Zero-point energy of ¹²C⁷⁹Br from local energies

The ²Π state of ¹²C⁷⁹Br, not rotating and with electron spin ignored, is modelled in cm⁻¹ on the whole line by

H = −4.143 d²/dx² + V, V = 31790y² − 1300y³ + 3600y⁴, y = 1 − e⁻ˣ < 1.

Here x = 1.6(r − 1.829) for a bond length r in Å, and the reduced mass 10.416 u gives the kinetic coefficient K = 4.143. V was fitted to CCSD(T)/def2-TZVPP energies from 1.60 to 2.23 Å (rms error 3 cm⁻¹ about its unrounded minimum) and made to keep a single well outside that range; the rounded numbers define H.

Enclose the lowest eigenvalue E₀, and test the spectroscopic formulas for ¹²C⁷⁹Br against it. All claims are about this model, not about experiment.

Bounds, including any figure marked "at least", are rounded outwards (lower ones down, upper ones up). Slacks and percentages come from the printed numbers.

Expanding, V = 31790(x² − 1.041x³ + 0.7579x⁴ + …). Perturbation theory then gives levels Y₀₀ + ωₑ(v + ½) − ωₑxₑ(v + ½)², with ωₑ = 2√(4.143·31790) = 725.82634, ωₑxₑ = 3.70637 and Dunham's constant Y₀₀ = 0.19560.

A Morse curve D(y − η)² has levels (2v + 1)√(KD)(1 − η) − K(v + ½)². With D = 31706 and η = 9.5×10⁻⁵, V minus that curve is about −0.0002861 + 6.024y + 84y² − 1300y³ + 3600y⁴, which is at least −0.08 (lowest at y = −0.023). So

E₀ ≥ √(4.143·31706)·0.999905 − 4.143/4 − 0.08 ≥ 361.28.

For A = d/dx + W(y), H = K A†A + U with U = V − KW² + K(1 − y)dW/dy, so E₀ ≥ min U. A linear W repeats the Morse comparison. A term wy² in W would cancel the −1300y³ at w ≈ −1.79, and keeps U bounded below for |w| < √(3600/4.143) = 29.5. Take

W = −0.5204 + 87.66y − 1.79y²,
U ≈ 362.053 − 0.01438y − 38.84y² + 0.1679y³ + 3587y⁴.

U has minima 361.949 at y = −0.074 and 361.947 at y = 0.074, so E₀ ≥ 361.94. That removes 73% of the Morse bound's slack. It is still 0.24 under the best upper bound below, 362.1798156. In an uncertified grid solution the discarded K⟨A†A⟩ accounts for 0.00043 cm⁻¹, and the rest is the mean of U above the bound.

From above, take φ = exp(−87.27x − 87.8e⁻ˣ). Integrating by parts, 175.6⟨yⁿ⁺¹⟩ = (1.06 − n)⟨yⁿ⟩ + n⟨yⁿ⁻¹⟩, so ⟨y⟩ = 0.006036, ⟨y²⟩ = 0.0056968234, ⟨y³⟩ = 3.826×10⁻⁵ and ⟨y⁴⟩ = 9.6903×10⁻⁵. The kinetic energy is 4.143·87.27/2, and

E₀ ≤ ⟨H⟩ ≈ 180.77981 + 181.10202 − 0.04973 + 0.34885, at most 362.1810.

The local energy Hφ/φ ≈ 362.592 + 21.83y − 147.7y² − 1300y³ + 3600y⁴ has variance σ² = 2.6974. Also V ≥ 31700y² − 2, which puts E₁ above 1075. Temple's inequality, E₀ ≥ ⟨H⟩ − σ²/(E₁ − ⟨H⟩), then lowers ⟨H⟩ by 2.6974/(1075 − 362.1810) ≈ 0.00378, to E₀ ≥ 362.1771.

Now multiply φ by a polynomial F(y). Any positive ψ gives Barta's bound E₀ ≥ min Hψ/ψ, which is the factorization with W = −ψ′/ψ; a linear program chooses F for it. Temple's bound uses the F of lowest energy (Ritz's). Each slack is the distance below 362.1798156, relative to the anharmonic shift |E₀ − ωₑ/2| = 0.733.

degree ≤ | Barta | slack | Temple | slack | Ritz (upper) | time
0 | 349.59 | 1720% | 362.1771 | 0.37% | 362.1810 | 100 ms
2 | 360.97 | 165% | 362.1771 | 0.37% | 362.1810 | 400 ms
4 | 361.99 | 26% | 362.1798105 | 0.00070% | 362.1798167 | 500 ms
6 | 362.1777 | 0.29% | 362.1798154 | 2.7×10⁻⁵% | 362.1798156 | 700 ms
8 | 362.17962 | 0.027% | 362.1798155 | 1.4×10⁻⁵% | 362.1798156 | 1.4 s

Barta's certificate for degree ≤ 4 is F = 1 − 0.0096y + 0.062y² + 0.64y³ + 0.25y⁴. Its local energy dips to 361.992 at y = −0.075 and 361.991 at y = 0.073, while φ has an rms width of 0.075 in y. Sturm's theorem shows that neither F nor (H − 361.99)(Fφ)/φ has a root with y ≤ 1.

Barta's bound passes Temple's for φ alone at degree 6. For ¹²C⁷⁹Br the best enclosure is 362.1798155 ≤ E₀ ≤ 362.1798156 cm⁻¹. Hence ωₑ/2 = 362.913 is too high by at least 0.73, ωₑ/2 − ωₑxₑ/4 = 361.987 is too low by at least 0.19 and ωₑ/2 − ωₑxₑ/4 + Y₀₀ = 362.18218 is too high by at least 0.0023.

Gaps and ratios use the printed bounds unless stated. Intermediate decimals and uncertified values are each rounded from full precision. The final lower bound is the table's at degree 8, and the worked certificates are lower rungs.